Ground-state energy in the plane of matter with the Riesz repulsion 1/r⁶

Identical classical particles lie in the plane at mean density 1, with the pair energy v(r) = 1/r⁶. Bound e₀, the infimum of the energy per particle e over all periodic configurations, with any cell and any number of particles in it.

Bounds are rounded outwards (lower ones down, upper ones up). Gaps come from the printed bounds.

The potential is a mixture of Gaussians, v = ∫ exp(−τr²) dμ with dμ = τ² dτ/Γ(3). Each is positive and has a positive transform, so it contributes at least the larger of 0 and [(π/τ) − 1]/2. So split v at τ = π into the narrow part s = Γ(3, πr²)/(Γ(3) r⁶) and the wide part w, with ŵ(k) = ∫₀^π (π/τ) exp(−π²k²/τ) dμ. Poisson summation gives
e = b + ½ Σ n s(r) + ½ Σ m ŵ(k),
where n is the mean number of partners at distance r, m ≥ 0 is the Bragg intensity at |k| > 0 (1 for each reciprocal vector of a lattice), and transforms use exp(−2πik·x). Both sums are nonnegative, as in Onsager's argument, so e₀ ≥ b = [ŵ(0) − w(0)]/2 ≈ (7.751569 − 5.167713)/2, which rounds down to 1.29192.

Crystals, with both sums taken over all shells and their tails bounded:
crystal | first two r (n) | ½ Σ n s | first two k (m) | ½ Σ m ŵ | e, at most
triangular | 1.075 (6), 1.861 (6) | 0.5806 | 1.075 (6), 1.861 (6) | 0.1981 | 2.0707
square | 1 (4), 1.414 (4) | 0.7971 | 1 (4), 1.414 (4) | 0.2404 | 2.3295
kagome | 0.931 (4), 1.612 (4) | 1.50588 | 0.62 (0.67), 1.075 (0.67) | 0.49986 | 3.2977
honeycomb | 0.877 (3), 1.52 (6) | 1.86366 | 0.76 (1.5), 1.316 (6) | 0.46801 | 3.6236
Carried to more digits, the first has e ≤ 2.0706282737.

The sums can't both be small. For any radial Schwartz function g, Σ n g(r) − Σ m ĝ(k) = ĝ(0) − g(0), so g ≤ s and ĝ ≥ −ŵ give Cohn and Kumar's bound e₀ ≥ b + [ĝ(0) − g(0)]/2. One shell, the same in r and k, satisfies this identity for every cubic in x = πr² times e⁻ˣ if 2x² − 9x + 6 = 0 and n = m = eˣ/(2x − 1). The larger root is x = 3.686, so r = 1.0832 and n = 6.260. A cubic can thus gain at most (6.260/2)(0.1782 + 0.06166), which rounds up to 0.751. With x = πr² and y = πk², the transform takes x, x², x³ times e⁻ˣ to 1 − y, 2 − 4y + y², 6 − 18y + 9y² − y³ times e⁻ʸ. So
g = (3.014 + 1.065x + 1.114x² − 0.299x³) e⁻ˣ has
ĝ = (4.513 − 0.139y − 1.577y² + 0.299y³) e⁻ʸ.
Interval arithmetic proves both inequalities for this pair, which gains 0.7495: e₀ ≥ 2.041.

Optimized polynomials, verified in the same way. Gaps are relative to the upper bound. The shells (uncertified) are the first with a weight over 0.001 in the relaxed optimum, the cheapest n, m ≥ 0 that obey Poisson's formula to that degree. No configuration need have them.
degree | r (n) | k (m) | lower bound | gap | seconds
3 | 1.083 (6.26) | 1.083 (6.26) | 2.0425 | 1.4% | 0.06
7 | 1.075 (6.03), 1.92 (9.31) | 1.075 (6.03), 1.92 (9.31) | 2.06781 | 0.14% | 0.1
11 | 1.075 (6.01), 1.884 (7.32) | 1.075 (6.01), 1.884 (7.32) | 2.069777 | 0.041% | 0.2
19 | 1.075 (6), 1.861 (6) | 1.075 (6), 1.861 (6) | 2.0706264 | 9.0×10⁻⁵% | 0.2
31 | 1.075 (6), 1.861 (6) | 1.075 (6), 1.861 (6) | 2.0706282702 | 1.7×10⁻⁷% | 0.3
So 2.0706282702 ≤ e₀ ≤ 2.0706282737.

With the g of degree 31, Σ n (s − g) is at most twice the gap of 3.5×10⁻⁹ in any configuration at least as good as the best crystal here. For r ≤ 0.85, s − g ≥ 0.75, so a particle averages at most 9.4×10⁻⁹ partners there, where an ideal gas has 2.3. For r ≤ 0.95, s − g ≥ 0.13, so a particle averages at most 5.4×10⁻⁸ partners there, where an ideal gas has 2.8. For 1.25 ≤ r ≤ 1.55, s − g ≥ 0.017, so a particle averages at most 4.2×10⁻⁷ partners there, where an ideal gas has 2.6.